The best order of 5 unequal ions in a linear harmonic trap

5 classical particles move on the x axis: 2 of kind A (charge q = 1, trap energy 0.5x²), 2 of kind B (charge q = 2, trap energy x² − 0.4x) and 1 of kind C (charge q = 3, trap energy 1.5x² − 0.3x). A pair at distance r adds qq′/r. Find the order in the ground state, and enclose its energy E₀.

Bounds, including the cost of other orders, are rounded outwards (lower ones down, upper ones up), and the closest rival's energy down and its slack up. Percentages come from the printed bounds.

In a fixed order each pair energy is convex in x′ − x, so it lies above its tangent at trial positions, a constant force qq′/r². The particles then decouple. With G the net force on one from the others and the linear term, minimizing kx²/2 − Gx, where k = q, gives E ≥ E_trial − Σ (kx − G)²/(2k) for that whole order. Take AACBB at −2.4, −1.5, −0.4, 0.9, 2.1. For each later particle, a row gives the distance, the pair energy and the force on that particle.
A₁ | 0.9, 1.1111, 1.2346 | 2, 1.5, 0.75 | 3.3, 0.6061, 0.1837 | 4.5, 0.4444, 0.0988
A₂ | 1.1, 2.7273, 2.4793 | 2.4, 0.8333, 0.3472 | 3.6, 0.5556, 0.1543
C₃ | 1.3, 4.6154, 3.5503 | 2.5, 2.4, 0.96
B₄ | 1.2, 3.3333, 2.7778
particle | G | kx | slack
A₁ | −2.2671 | −2.4 | 0.00883
A₂ | −1.7462 | −1.5 | 0.0303
C₃ | −0.981 | −1.2 | 0.00799
B₄ | 1.7034 | 1.8 | 0.00233
B₅ | 4.3909 | 4.2 | 0.00911
The rows' pair energies sum to 3.6616 + 4.1162 + 7.0154 + 3.3333, and the trap adds 8.3850. The minimum for AACBB is therefore in [26.452, 26.512].

trial for AACBB | lower | upper | gap/E₀
equal spacing 1.1 from −2.4, matched to the equilibrium | 24.8 | 26.9 | 7.9%
equilibrium rounded to 0.1 | 26.452 | 26.512 | 0.23%
equilibrium rounded to 0.01 | 26.5019 | 26.5037 | 0.0068%
equilibrium rounded to 0.001 | 26.503426 | 26.503437 | 4.2×10⁻⁵%

The closest rival, AABCB, taken at −2.4, −1.55, −0.58, 0.68, 2.09, has the unbalanced forces −0.003, 0.054, −0.051, −0.059, 0.049, so it can't go below its energy less its slack, 26.838 − 0.004 = 26.834. Certifying all 30 orders at their equilibria, in interval arithmetic, took 0.03 s. The table has the lowest 14 and the highest two.
rank | order | spacings | E, at least
1 | AACBB | 0.87, 1.13, 1.29, 1.22 | 26.503435
2 | AABCB | 0.85, 0.96, 1.26, 1.42 | 26.837
3 | ACABB | 1.29, 1.03, 0.90, 1.20 | 26.873
4 | ACBAB | 1.30, 1.28, 0.88, 0.98 | 27.072
5 | ACBBA | 1.31, 1.29, 1.12, 1.05 | 27.081
6 | ABACB | 1.10, 0.89, 1.03, 1.41 | 27.180
7 | ABCAB | 1.12, 1.28, 1.05, 1.00 | 27.224
8 | ABCBA | 1.12, 1.29, 1.31, 1.06 | 27.263
9 | AABBC | 0.85, 0.95, 1.09, 1.30 | 27.468
10 | CAABB | 1.04, 0.67, 0.87, 1.19 | 27.60
11 | ABBCA | 1.11, 1.12, 1.25, 1.25 | 27.68
12 | BACAB | 0.95, 1.05, 1.05, 1.00 | 27.74
13 | BAACB | 0.92, 0.68, 1.02, 1.41 | 27.74
14 | CABBA | 1.07, 0.89, 1.11, 1.05 | 27.74
29 | BABAC | 0.93, 0.88, 0.85, 1.06 | 28.57
30 | BBAAC | 1.17, 0.83, 0.66, 1.05 | 28.88
The first equilibrium's energy is at most 26.503436. So 26.503435 ≤ E₀ ≤ 26.503436, and the ground state is AACBB. Any other order costs at least 0.33 more, about 1.2% of E₀.